Casimir bounds for Cr₁₃ as a wheel of 12 with spokes to alternate sites

All 13 sites are Cr³⁺ (s = 3/2). H = Σ J Sᵢ·Sⱼ over 18 bonds (model values, cm⁻¹):
J = 16 on 1–13, 3–13, 5–13, 7–13, 9–13, 11–13
J = 10 on 1–2, 1–12, 2–3, 3–4, 4–5, 5–6, 6–7, 7–8, 8–9, 9–10, 10–11, 11–12
Bound E₀, the lowest of its 6.7×10⁷ energies, by splitting H into solvable pieces.

Bounds are rounded outwards (lower ones down, upper ones up). Gaps, the slack and its shares come from the printed numbers.

If H is a sum of pieces, E₀ is at least the sum of their lowest eigenvalues. S(A) sums the spins on the sites A, so S(A)² = Σ s(s+1) + 2Σ Sᵢ·Sⱼ. Two such spins of sizes a and b, coupled to c (written a ⊗ b → c), have S(A)·S(B) = [c(c+1) − a(a+1) − b(b+1)]/2. Images are under the 12 symmetries generated by (2 12)(3 11)(4 10)(5 9)(6 8) and (1 3)(4 12)(5 11)(6 10)(7 9).

Minimizing each bond, E₀ ≥ −12×10×(3/2)×(3/2 + 1) − 6×16×(3/2)×(3/2 + 1) = −810. That would need S₁₃·S(1,3,5,7,9,11) = −6×3.75 = −22.5, below its minimum −15.

A star is a site with some of its neighbours. A linear program shares the couplings among stars:
  6 S₁₃·S(1,3,5,7,9,11) ≥ −6×(3/2)×(9 + 1) = −90
  10 S₁·S(2,12,13) ≥ −10×(3/2)×(9/2 + 1) = −82.5 [6 images]
Pairs in several pieces get their full J: 10 + 6 = 16 on 1–13 (and pairs equivalent by symmetry). So E₀ ≥ −90 − 6×82.5 = −585. Bicliques such as S(1,3)·S(2,13) gain nothing.

Any state's mean energy bounds E₀ from above. A collinear state with 2, 4, 6, 8, 10, 12, 13 down satisfies every bond and gives −6×36 − 12×22.5 = −486. In a coupled state Sᵢ acts as gᵢS(A) (projection theorem), with g = 1 at first. Joining A to B adds the energy K times the product S(A)·S(B), where K = Σ J gᵢgⱼ over the bonds between them:
  Align S(1,3,5,7) to 6: g = 1/4.
  Align S(2,4,6,8,12,13) to 9: g = 1/6.
  Align S(9,11) to 3: g = 1/2.
  S(1,3,5,7) with S(2,4,6,8,12,13), 6 ⊗ 9 → 3: product (12 − 42 − 90)/2 = −60, K = 8×10×(1/6)×(1/4) + 4×16×(1/6)×(1/4) = 6, energy −360; g scales by (42 − 60)/12 = −3/2 and 5/2.
  S(1…8,12,13) with S₁₀, 3 ⊗ 3/2 → 9/2: product (24.75 − 12 − 3.75)/2 = 4.5, K = 0, energy 0; g scales by (12 + 4.5)/24.75 = 2/3 and 1/3.
  S(1…8,10,12,13) with S(9,11), 9/2 ⊗ 3 → 3/2: product (3.75 − 24.75 − 12)/2 = −16.5, K = 2×10×(5/18)×(1/2) + 2×10×(1/3)×(1/2) + 2×16×(5/18)×(1/2) = 95/9, energy −1045/6.
So E₀ ≤ −360 − 1045/6 = −3205/6, with S = 3/2.

method | certified E₀ | relative gap to −560.04
18 bonds | ≥ −810.00 | 45%
+ 87 stars | ≥ −585.00 | 4.5%
+ 6 bicliques | ≥ −585.00 | 4.5%
+ mixtures of S(A)², S(B)², S(A)·S(B) on pairs, ≤ 6 connected sites, stars or bicliques (<0.1 s) | ≥ −585.00 | 4.5%
SDP, ⟨O†O⟩ ≥ 0 for O linear in the spins (11 moments, <0.1 s) | ≥ −810.01 | 45%
SDP, O quadratic (308 moments, 0.3 s) | ≥ −561.77 | 0.31%
collinear | ≤ −486.00 | 13%
coupled | ≤ −534.16 | 4.6%
matrix-product state (80 multiplets kept, S = 3/2, 3 s) | ≤ −560.04 | 0

Uncertified ⟨Sᵢ·Sⱼ⟩, averaged over images, in the matrix-product state (coupled state in brackets): −2.74 (−2.51) on 1–2, −2.41 (−2.43) on 1–13. The last split's slack, −560.04 + 585 = 24.96, divides among its pieces by how far their means in that state (from unrounded correlations) exceed their minima:
piece | mean | minimum | share with images
10 S₁·S(2,12,13) | −78.9 | −82.5 | 87%
6 S₁₃·S(1,3,5,7,9,11) | −86.7 | −90 | 13%